Magnetization steps of spins 3/2 on a pair of butterflies sharing a body site

All 7 sites have spin s = 3/2. H = Σ J Sᵢ·Sⱼ over 10 bonds:
J = 3 on 1–2, 2–3
J = 2 on 1–4, 1–5, 2–4, 2–5, 2–6, 2–7, 3–6, 3–7
Bound the lowest energy E(S) of each total spin. With M the total Sᶻ, which M are provably the ground state's in H − hM?

Bounds on E(S) are rounded outwards (lower ones down, upper ones up), and the largest ε is rounded up. Gaps, steps and percentages come from the printed numbers.

The polarized state has E(21/2) = 2×6.75 + 8×4.5 = 49.5. A magnon Σ uᵢS⁻ᵢ lowers this by ε if εuᵢ = Σⱼ J sⱼ(uᵢ − uⱼ). Here Σⱼ J sⱼ is 10.5 on {1,3}, 21 on {2} and 6 on {4,5,6,7}, which leads to ε(ε − 6)²(ε² − (33/2)ε + 45)(ε² − (75/2)ε + 315) = 0. The largest ε is the top root of ε² − (75/2)ε + 315, just under 24.7967. With each spin split into 2s spins 1/2, magnons are bosons whose hard cores and SᶻSᶻ repulsion (J > 0) only raise the energy, so E(21/2 − k) ≥ 49.5 − 24.7967k, and ε is the saturation field.

For S = 15/2, split H − 17.05M into solvable pieces, whose minima add up to a lower bound. S(A) sums the spins on the sites A, and a ⊗ b → c gives the sizes of two spins and of their sum. M′ is a piece's own M:
  1.5 S₁·S(4,5) − 6.75M′ is least at 3/2 ⊗ 3 → 7/2: 1.5×0 − 6.75×(7/2) = −23.625; likewise S₃·S(6,7)
  0.55 S₂·S(1,3) − 1.35M′ is least at 3/2 ⊗ 3 → 3/2: 0.55×(−6) − 1.35×(3/2) = −5.325
  0.2 S₂·S(1,3,4) − 0.55M′ is least at 3/2 ⊗ 9/2 → 3: 0.2×(−8.25) − 0.55×3 = −3.3; likewise S₂·S(1,3,5), S₂·S(1,3,6) and S₂·S(1,3,7)
  0.65 S₂·S(1,4,5,6,7) − 4.25M′ is least at 3/2 ⊗ 15/2 → 6: 0.65×(−12.75) − 4.25×6 = −33.7875; likewise S₂·S(3…7)
  0.25 S(1,2,4)² − 1.25M′ is least at spin 3/2: 0.25×3.75 − 1.25×(3/2) = −0.9375; likewise S(1,2,5)², S(2,3,6)² and S(2,3,7)²
Bonds in several pieces get their full J: 0.65 + 0.55 + 2×0.5 + 4×0.2 = 3 on 1–2; 1.5 + 0.5 = 2 on 1–4; 2×0.65 + 0.5 + 0.2 = 2 on 2–4 (and bonds equivalent by symmetry). The pieces' fields total 6.75 + 4.25 + 1.35 + 2×1.25 + 4×0.55 = 17.05 on 1, 3; 2×4.25 + 1.35 + 4×1.25 + 4×0.55 = 17.05 on 2; 6.75 + 2×4.25 + 1.25 + 0.55 = 17.05 on 4, 5, 6, 7. Subtract the squares' s(s+1) terms, 11.25. The sum is −2×23.625 − 5.325 − 4×3.3 − 2×33.7875 − 4×0.9375 − 11.25 = −148.35, so at M = S, E(S) ≥ −148.35 + 17.05S.

A moment bound minimizes ⟨H⟩ requiring only ⟨O†O⟩ ≥ 0 for spin polynomials O of a given degree (at degree 3, scalars and vectors on connected sites), and that S² acts as S(S+1) in the moments used. From degree 2 it also uses two facts about a sector's lowest state: ⟨[H, Sᵢ·Sⱼ×Sₖ]⟩ = 0, and ⟨[O, [H, O]]⟩ ≥ 0 for O = Σ c Sᵢ·Sⱼ. At S = 15/2 the sizes are 7 (<0.1 s), 61 (<0.1 s) and 219 (0.4 s) moments. Certified bounds on E(S), with the pieces retuned for each S:
S | multiplets | magnons ≥ | pieces ≥ | degree 1 ≥ | degree 2 ≥ | degree 3 ≥ | trial ≤
19/2 | 6 | 24.703 | 22.500 | −15.577 | 24.687 | 24.703 | 24.704
17/2 | 21 | −0.094 | −0.953 | −26.923 | 2.464 | 2.483 | 2.484
15/2 | 56 | −24.891 | −20.338 | −32.380 | −17.234 | −17.231 | −17.230
13/2 | 119 | −49.687 | −28.847 | −36.743 | −22.947 | −22.438 | −22.418
11/2 | 210 | −74.484 | −36.063 | −39.961 | −27.597 | −27.434 | −27.426
9/2 | 315 | −99.281 | −39.616 | −41.938 | −31.148 | −30.910 | −30.521
7/2 | 400 | −124.077 | −41.500 | −42.501 | −33.466 | −33.170 | −33.153
5/2 | 426 | −148.874 | −42.572 | −42.240 | −34.269 | −33.948 | −33.409
3/2 | 364 | −173.671 | −42.750 | −41.063 | −33.568 | −33.308 | −33.284
1/2 | 210 | −198.467 | −42.750 | −39.176 | −31.868 | −31.731 | −31.707
At S = 1/2 the degree 3 minimization didn't converge, so that bound holds but may be needlessly low.

Relative to the spectrum's width, about 49.5 + 33.409 = 82.909, the worst gaps to the trial energies are 201% for magnons (at S = 1/2), 13% for pieces (at S = 1/2), 49% for degree 1 (at S = 19/2), 1.0% for degree 2 (at S = 5/2) and 0.65% for degree 3 (at S = 5/2).

M = S is lowest wherever its trial energy − hS is below the lower bound − hS′ of every other spin S′. That proves these steps below saturation:
  M = 5/2 between h = 0 and −33.17 + 33.409 = 0.239
  M = 7/2 between h = −33.153 + 33.948 = 0.795 and −30.91 + 33.153 = 2.243
  M = 9/2 between h = −30.521 + 33.17 = 2.649 and −27.434 + 30.521 = 3.087
  M = 11/2 between h = −27.426 + 30.91 = 3.484 and −22.438 + 27.426 = 4.988
  M = 13/2 between h = −22.418 + 27.434 = 5.016 and −17.231 + 22.418 = 5.187
  M = 15/2 between h = −17.23 + 22.438 = 5.208 and 2.483 + 17.23 = 19.713
  M = 17/2 between h = 2.484 + 17.231 = 19.715 and 24.703 − 2.484 = 22.219
  M = 19/2 between h = 24.704 − 2.483 = 22.221 and 49.5 − 24.704 = 24.796
The widest of these, at 5/7 of the full M, spans 58% of the saturation field. With the upper and lower bounds swapped, the same test shows that S = 1/2 and 3/2 are never lowest at any h ≥ 0.